The magnetization curve of the spin-1 Heisenberg ladder with unequal diagonals

Each cell n ∈ ℤ has spins aₙ and bₙ of length 1 (ħ = 1), and

H = H₀ − h Sᶻ_total, with H₀ = Σₙ [aₙ·aₙ₊₁ + bₙ·bₙ₊₁ + 0.5 aₙ·bₙ − aₙ·bₙ₊₁ + 1.5 bₙ·aₙ₊₁].

Bound M, the ground state's Sᶻ per cell, for h ≥ 0.

Bounds on energies, M and h are rounded outwards (lower ones down, upper ones up). Widths come from the printed bounds.

Let e(h) be the ground-state energy per cell. At h = 4, the translates of

K = a₁·a₂ + b₁·b₂ + 0.25 a₁·b₁ + 0.25 a₂·b₂ − a₁·b₂ + 1.5 b₁·a₂ − aᶻ₁ − 3 aᶻ₂ − 3 bᶻ₁ − bᶻ₂

add up to H. The lowest sectors of K begin at −6.65501 for total Sᶻ = 0 (19 states), −6.634 for 1 (16), −6.529 for 2 (10) and −6.427 for 3 (4). So e(4) ≥ −6.656.

Below, L ≤ e comes in the same way from clusters of up to seven spins, with optimized weights. These are separate certificates, which are not printed, and L(4) = −6.214 improves on the bound from K. A matrix-product state with ⟨H₀⟩ ≤ ε and magnetization m (both rounded safely) gives e ≤ U = ε − hm, rounded up. Reversing all spins shows that M ≥ 0 for h > 0. A ground state at h is a trial state at h′, so (h′ − h)M ≤ U(h) − L(h′), and the best h′ on each side gives the last column. A cluster certificate proves M = 2 for h > 6.211.

h | ε | m | U | L | proved M
0 | −3.9947 | 0 | −3.9947 | −4.254 | within ±0.33
0.5 | −3.9868 | 0.0168 | −3.9952 | −4.284 | 0 to 0.46
1 | −3.8476 | 0.2059 | −4.0535 | −4.364 | 0 to 0.60
1.5 | −3.7005 | 0.3333 | −4.2004 | −4.481 | 0 to 0.73
2 | −3.3979 | 0.502 | −4.4019 | −4.674 | 0.07 to 0.88
2.5 | −3.0413 | 0.6605 | −4.6925 | −4.939 | 0.21 to 1.02
3 | −2.6028 | 0.82 | −5.0628 | −5.281 | 0.38 to 1.16
3.5 | −2.026 | 1 | −5.526 | −5.711 | 0.58 to 1.27
4 | −1.4666 | 1.1442 | −6.0434 | −6.214 | 0.76 to 1.44
4.5 | −0.668 | 1.3333 | −6.6678 | −6.792 | 0.95 to 1.55
5 | 0.136 | 1.5 | −7.364 | −7.475 | 1.15 to 1.70
5.5 | 1.021 | 1.6666 | −8.1453 | −8.217 | 1.35 to 1.84
6 | 2.1127 | 1.8552 | −9.0185 | −9.061 | 1.60 to 1.97
6.5 | 3 | 2 | −10 | −10 | 2

The trial magnetization rises at every step of this grid until it saturates.

At h = 3, the rows 2 and 4 give (−4.674 + 5.0628)/1 ≤ M ≤ (−5.0628 + 6.214)/1. That interval depends on the cluster (a run of sites in the order a₁, b₁, a₂, …) as follows. The row a₁…b₂ beats the −6.656 of K on the same cluster, because K has simple weights in place of the optimal ones.

best of up to three clusters of each length, by the sum of both L | L(2) | L(4) | M(3) | width, as a part of saturation | time
a₁…b₂ | −5.206 | −6.536 | 0 to 1.48 | 74% | 0.1 s
a₁…a₃ | −4.912 | −6.4 | 0.15 to 1.34 | 60% | 0.3 s
a₁…b₃ | −4.77 | −6.272 | 0.29 to 1.21 | 46% | 0.4 s
first table (up to 7 spins) | −4.674 | −6.214 | 0.38 to 1.16 | 39% | 2 s

The rounded table can't prove an exactly flat plateau, but it limits how wide one can be. A state of magnetization M has ⟨H₀⟩ ≥ L + hM for every row of the first table. To be a ground state it must lie at or below every trial energy, which is possible only between the fields listed here for chosen values of M.

M | ⟨H₀⟩ ≥ | lowest h | highest h
0 | −4.254 | 0 | (−3.7005 + 4.254)/0.3333 ≤ 1.67
1 | −2.211 | (−2.211 + 3.0413)/(1 − 0.6605) ≥ 2.44 | (−0.668 + 2.211)/(1.3333 − 1) ≤ 4.63